The lowest energy per electron in the attractive Hubbard model on the honeycomb lattice

Spin-½ electrons move on an infinite two-dimensional lattice with sites A and B in each cell. Each cell's bonds, with the far end's cell offset in brackets, are A–B, B–A(1,0), B–A(0,1). Each site has three bonds.

  H = −Σ_bonds t T_ij + Σ_sites U d_i,

with T_ij = Σ_σ (c†_iσ c_jσ + h.c.), n_i = n_i↑ + n_i↓ and d_i = n_i↑ n_i↓. Here t = 1 and U = −1. What is the least x = x_c for which H + xN ≥ 0 at every electron number N? Then −x_c is the infimum of the energy per electron.

Bounds are rounded outwards (lower ones down, upper ones up), and Lanczos's values of Δ up. Percentages come from the printed bounds.

A lower bound on x_c. A pair of energy Δ shows that x_c ≥ −Δ/2. At wave vector k the one-electron levels solve ε² − 3 − 2 cos k₁ − 2 cos k₂ − 2 cos(k₁ − k₂) = 0. Apply c†_A↑ c†_A↓ + c†_B↑ c†_B↓, summed over the cells R with phase exp(ik·R) at k = (0, 0), to the empty lattice. Lanczos's recursion from this state has the diagonal elements −1, 0, 0, 0, 0 and squared couplings 12, 8, 12, 20/3. Two vectors give Δ = −0.5 − √(0.25 + 12) ≤ −4.0000, and further ones −4.8112, −5.3441 and −5.5365.
A larger basis has every configuration, up to translation, that H reaches in a few steps from a pair within one site. With 128 of them, the lowest Δ is about −5.775 at k = (0, 0), −5.394 at (0, π/2), −4.409 at (0, π), −5.270 at (π/3, −π/3), −3.955 at (2π/3, −2π/3), −5.108 at (2π/3, 2π/3) and −4.676 at (π, π/2). At k = (0, 0) the proved bounds are:
steps | configurations | x_c is at least
1 | 8 | 2.0000
2 | 20 | 2.4056
3 | 38 | 2.6720
4 | 62 | 2.7774
6 | 128 | 2.8873
9 | 272 | 2.9470
12 | 470 | 2.9685
One electron at k = (0, 0) has energy at most −3.0000, so x_c ≥ 3, which is better.

An upper bound. Spread the terms of one cell of H + xN over equivalent places in a cluster operator h. The whole is then a positive sum of symmetric copies of h, so if the empty state is lowest in each, it is an exact ground state. The table has the least x for which this was proved, with each type of term's total shared equally and with the shares optimized. All sites are equivalent. Sites are named by position, so B10 is site B of cell (1,0).
row | sites | bonds | equal weights | optimized | excess over 3 | seconds
(a) | A00 B00 | 1 | 3.261 | 3.261 | 8.7% | <0.1
(b) | A00 B00 A01 | 2 | 3.383 | 3.180 | 6.0% | <0.1
(c) | A00 B00 A01 A10 | 3 | 3.644 | 3.138 | 4.6% | <0.1
(d) | A01 B01 A10 B10 A11 | 4 | 3.389 | 3.115 | 3.8% | <0.1
(e) | A00 B00 A01 B01 A10 | 4 | 3.619 | 3.113 | 3.8% | 0.1
(f) | B00 A01 B01 A10 B10 A11 | 6 | 3.099 | 3.099 | 3.3% | 0.1
(g) | A01 B01 A02 B10 A11 B11 | 5 | 3.739 | 3.096 | 3.2% | 0.2
(h) | A00 B00 A01 B01 A10 B10 A11 | 7 | 3.249 | 3.085 | 2.8% | 0.8
(i) | A01 B01 A02 B02 B10 A11 B11 | 6 | 3.720 | 3.084 | 2.8% | 0.9
(j) | A01 B01 A02 A10 B10 A11 B11 A20 | 7 | 3.777 | 3.075 | 2.5% | 3

Row (a), with sites numbered from 1 as listed, has bonds 12. At x = 3.27, take
  h = −3 T_12 − 2(d_1 + d_2)/2 + 6.54(n_1 + n_2)/2.
With 1, 2, … electrons the lowest levels are all positive: about 0.27, 0.02, 5.81, 11.08. So x_c ≤ 3.27. The table's 3.261 has a separate certificate, not shown, with less rounded coefficients.

Row (b) has bonds 12 23. At x = 3.18, take
  h = −3(T_12 + T_23)/2 − 0.641(d_1 + d_3)/2 − 1.359 d_2 + 3.001(n_1 + n_3)/2 + 3.359 n_2.
The levels are all positive: about 0.11, 0.0007, 1.40, 2.63, 6.97, 10.72. So x_c ≤ 3.18.

Row (c) has bonds 12 23 24. At x = 3.14, take
  h = −3(T_12 + T_23 + T_24)/3 − 0.725(d_1 + d_3 + d_4)/3 − 1.275 d_2 + 3.004(n_1 + n_3 + n_4)/3 + 3.276 n_2.
The levels are all positive: about 0.07, 0.003, 0.94, 1.72, 2.67, 3.45, 7.34, 10.56. So x_c ≤ 3.14. The table's 3.138 has a separate certificate.

Row (f) has bonds 12 14 23 36 45 56. At x = 3.1, take
  h = −3(T_12 + T_14 + T_23 + T_36 + T_45 + T_56)/6 − 2(d_1 + d_2 + d_3 + d_4 + d_5 + d_6)/6 + 6.2(n_1 + n_2 + n_3 + n_4 + n_5 + n_6)/6.
The levels are all positive: about 0.03, 0.001, 0.48, 0.83, 1.31, 1.68, 3.05, 4.30, 5.68, 6.93, 8.70, 10.40. So x_c ≤ 3.1. The table's 3.099 has a separate certificate.

Row (j) is best, and equal weights reach only 3.099. Result: 3 ≤ x_c ≤ 3.075. So no larger complex can lie more than 0.075 per electron below the best of the trial states. The upper bound comes from row (j), by a separate certificate that is not shown.